The third gap of the optical superlattice −4 cos 2x − 12 cos 4x

An atom on the infinite line has H = −d²/dx² + V with V = −4 cos 2x − 12 cos 4x, of period π, in recoil units. Bound the gap between bands 3 and 4.

Bounds are rounded outwards (lower ones down, upper ones up). Percentages, and bounds on the gap for this V, come from the printed numbers.

V is even, so by Floquet theory gap n lies between the levels aₙ and bₙ that grow out of cos nx and sin nx. Here they are a₃ and b₃, of antiperiod π. Adding the amplitudes gives V ≥ v = −16.

a₃ is the second level among cos x, cos 3x, cos 5x, …, where
V cos x = −2 cos x − 8 cos 3x − 6 cos 5x
V cos 3x = −8 cos x − 2 cos 5x − 6 cos 7x
V cos 5x = −6 cos x − 2 cos 3x − 2 cos 7x − 6 cos 9x
V cos 7x = −6 cos 3x − 2 cos 5x − 2 cos 9x − 6 cos 11x
Twice the mean of f(H − E)g, for f and g up to cos 7x, is the matrix

  [−1 − E, −8, −6, 0]
  [−8, 9 − E, −2, −6]
  [−6, −2, 25 − E, −2]
  [0, −6, −2, 49 − E]

At E = 12.616 its pivots in Gaussian elimination (exact in sign) are −13.6, 1.08, 12.9 and −0.0346. As two are negative, min–max gives a₃ < 12.616. On the omitted waves H − E ≥ q² + v − E, where q ≥ 9 is the wave number. So the Schur complement is at least the matrix minus Σ uuᵀ/(q² + v − E), with u each wave's column of couplings. For the lower bound take E = 12.607:

omitted | u | denominator
cos 9x | (0, 0, −6, −2) | 81 − 16 − 12.607 = 52.393
cos 11x | (0, 0, 0, −6) | 121 − 16 − 12.607 = 92.393

The entries that change are
(3, 3): 12.393 − 36/52.393 ≈ 11.7059
(3, 4): −2 − 12/52.393 ≈ −2.2290
(4, 4): 36.393 − 4/52.393 − 36/92.393 ≈ 35.9270

The pivots become −13.6, 1.10, 12.2 and 0.0197. As only one is negative, a₃ ≥ 12.607.

b₃ is the second level among sin x, sin 3x, sin 5x, …, where
V sin x = 2 sin x + 4 sin 3x − 6 sin 5x
V sin 3x = 4 sin x − 2 sin 5x − 6 sin 7x
V sin 5x = −6 sin x − 2 sin 3x − 2 sin 7x − 6 sin 9x
V sin 7x = −6 sin 3x − 2 sin 5x − 2 sin 9x − 6 sin 11x
Up to sin 7x the matrix is

  [3 − E, 4, −6, 0]
  [4, 9 − E, −2, −6]
  [−6, −2, 25 − E, −2]
  [0, −6, −2, 49 − E]

At E = 8.964 its pivots are −5.96, 2.72, 8.72 and −0.0189. As two are negative, b₃ < 8.964. For the lower bound take E = 8.893:

omitted | u | denominator
sin 9x | (0, 0, −6, −2) | 81 − 16 − 8.893 = 56.107
sin 11x | (0, 0, 0, −6) | 121 − 16 − 8.893 = 96.107

The entries that change are
(3, 3): 16.107 − 36/56.107 ≈ 15.4654
(3, 4): −2 − 12/56.107 ≈ −2.2139
(4, 4): 40.107 − 4/56.107 − 36/96.107 ≈ 39.6611

The pivots become −5.89, 2.82, 8.51 and 0.0141. As only one is negative, b₃ ≥ 8.893.

So 3.643 ≤ a₃ − b₃ ≤ 3.723. With other numbers of waves in each sector:

waves | b₃ | a₃ | uncertainty/gap | time
2 | [6.2, 11.1] | [8.9, 13.5] | 257% | 2 ms
3 | [8.3, 9.9] | [12.0, 13.4] | 81% | 2 ms
4 | [8.893, 8.964] | [12.6073, 12.6154] | 2.1% | 2 ms
5 | [8.9062, 8.9158] | [12.6075, 12.6151] | 0.46% | 2 ms
6 | [8.90754, 8.90778] | [12.608651, 12.608663] | 0.0068% | 6 ms
7 | [8.907565, 8.907580] | [12.608651, 12.608663] | 0.00073% | 3 ms

The gap therefore lies in [3.701071, 3.701098]. Against a₃ ≈ 12.60865 (from a more precise calculation), the upper bound from four waves, 12.61534, is 0.00669 too high and the lower one, 12.60738, is 0.00127 too low. Using the smallest denominator throughout would leave it 0.00715 too low. Aronszajn's projection of V − v on the same waves leaves it 0.00109 too low.

Perturbatively, a₃ − b₃ is about twice the amplitude for scattering from wave number −3 to 3. Keeping only forward steps:
−3 → −1 → 1 → 3: (−2)×(−2)×(−2)/(8×8) ≈ −0.125
−3 → −1 → 3: (−2)×(−6)/8 ≈ 1.50
−3 → 1 → 3: (−6)×(−2)/8 ≈ 1.50
Twice their sum is about 5.75, which is 1.55 times the true value.

Changing one amplitude:

amplitude of cos 4x | a₃ − b₃
12 | [−2.50, −2.49]
0 | [−0.230, −0.229]
−6 | [2.27, 2.28]
−12 | [3.70, 3.71]
−24 | [5.40, 5.41]
−36 | [6.16, 6.17]

The change of sign proves that gap 3 closes for some amplitude between −6 and 0.